A strict-correlation bound on the ground state of six electrons hopping on 12 sites of a Lieb lattice

A finite lattice model has six spin-polarized electrons, at most one per site. The sites are A (2,0), B (0,1), C (2,1), D (0,2), E (1,2), F (2,2), G (0,3), H (2,3), J (0,4), K (1,4), L (2,4), M (3,4):

      A
  B   C
  D E F
  G   H
  J K L M

The softened Coulomb pair energy 240/(r + 2) is rounded to w = 80, 70, 60, 57, 50, 48, 46, 43, 40, 39, 38, 37 at squared distances r² = 1, 2, 4, 5, 8, 9, 10, 13, 16, 17, 18, 20. A trap 8r² around E gives the rounded site energies v = A 40, B 16, C 16, D 8, E 0, F 8, G 16, H 16, J 40, K 32, L 40, M 64. With n_i counting the particles on site i, the Hamiltonian is Ĥ = T + Σ v_i n_i + W, where W is the total repulsion and T hops with amplitude −t = −8 along the bonds AC, BD, CF, DE, DG, EF, FH, GJ, HL, JK, KL, LM. E₀ is its lowest eigenvalue.

Bounds are rounded outwards (lower ones down, upper ones up). Gaps come from the printed numbers.

The pair energies are
   B  C  D  E  F  G  H  J  K  L  M
A 57 80 50 57 60 43 48 37 39 40 39
B    60 80 70 57 60 50 48 46 43 38
C       57 70 80 50 60 43 46 48 46
D          80 60 80 57 60 57 50 43
E             80 70 70 57 60 57 50
F                57 80 50 57 60 57
G                   60 80 70 57 46
H                      57 70 80 70
J                         80 60 48
K                            80 60
L                               80

Upper bounds. Without hopping, the best configuration (list of occupied sites) is ABDFJM, with repulsion 784 and site energy 176, so E₀ ≤ 960. A trial vector from diagonalizing 924 states gives E₀ ≤ 924.24, with ⟨n⟩ = A 0.91, B 0.97, C 0.23, D 0.50, E 0.14, F 0.66, G 0.46, H 0.16, J 0.64, K 0.33, L 0.31, M 0.69. Gaps are relative to the 35.76 that hopping gains.

Lower bounds. For any potential u, Ĥ = (T + Σ (v_i + u_i) n_i) + (W − Σ u_i n_i). The first part describes free fermions, and is at least the sum of its lowest filled levels, which are rounded down here. The second is classical, and is at least its minimum over the 924 configurations.
1. Take u = 0. The filled levels sum to −9.97 − 0.43 + 7.26 + 13.28 + 14.52 + 21.98 = 46.64. The classical minimum is 767, at ABCJKM (tied with ABCJLM). So E₀ ≥ 813.64 (gap 309%).
2. Take u = −v, which leaves bare hopping. The filled levels sum to −17.72 − 13.86 − 13.41 − 8.00 − 4.32 + 0.00 = −57.31. The classical minimum is 784 + 176 = 960, at ABDFJM. So E₀ ≥ 902.69 (gap 60%).
3. Take the mean field of the trial occupations, Σ_{j≠i} w_ij ⟨n_j⟩, rounded and shifted: u = (0, 24, 94, 85, 131, 67, 80, 107, 35, 76, 71, 7). The filled levels sum to 38.77 + 39.07 + 69.23 + 70.49 + 71.10 + 87.71 = 376.37. The classical minimum is 946 − 568 = 378, at CDEGHL (tied with CDEHKL). So E₀ ≥ 754.37 (gap 475%).
4. Maximize over u, which is Kohn–Sham theory with the strictly correlated functional, and round: u = (13, 35, 50, 59, 75, 56, 52, 55, 23, 35, 31, 0). The filled levels sum to 46.32 + 47.85 + 51.60 + 54.68 + 57.15 + 62.92 = 320.52. The classical minimum is 780 − 185 = 595, at ABCGKM (tied with ABDFJL, ABEGKM, ABEHJM, ABFGKM, ACDEJL, ACDHJM, BCDHJM and BCEGKM). So E₀ ≥ 915.52 (gap 24%).

Before u is rounded, mixtures of the free ground states and of the classical minima share one density, A 0.86, B 0.95, C 0.28, D 0.49, E 0.19, F 0.61, G 0.42, H 0.21, J 0.58, K 0.42, L 0.38, M 0.62 (uncertified; rounding makes them total 6.01). The determinant of the filled levels is itself a trial state, with energy at most 927.5. The gap of 8.72 has two sources: the trial vector lies 2.00 above step 4's sum of levels and 6.72 above its classical minimum. Eight of the vector's likeliest configurations are
configuration | repulsion W | Σu | W − Σu above its minimum | probability
ABDFJM | 784 | 186 | 3 | 0.117
ABFGJM | 777 | 179 | 3 | 0.086
ABFGKM | 786 | 191 | 0 | 0.081
ABDFJL | 812 | 217 | 0 | 0.077
ABDFKM | 800 | 198 | 7 | 0.048
ABFGJL | 809 | 210 | 4 | 0.041
ABDHJM | 782 | 185 | 2 | 0.033
ABCGKM | 780 | 185 | 0 | 0.022

Changing the hopping, with u optimized anew and each gap relative to that hopping's gain:
t | E₀ ≥, with u = 0 | E₀ ≥, best u | E₀ ≤ | gap
2 | 829.6 | 952.51 | 955.29 | 59%
5 | 823.5 | 934.72 | 941.32 | 35%
8 | 813.6 | 915.52 | 924.24 | 24%
15 | 774.3 | 868.44 | 879.76 | 14%
50 | 537.7 | 623.41 | 637.21 | 4.3%
200 | −529.2 | −446.90 | −432.57 | 1.0%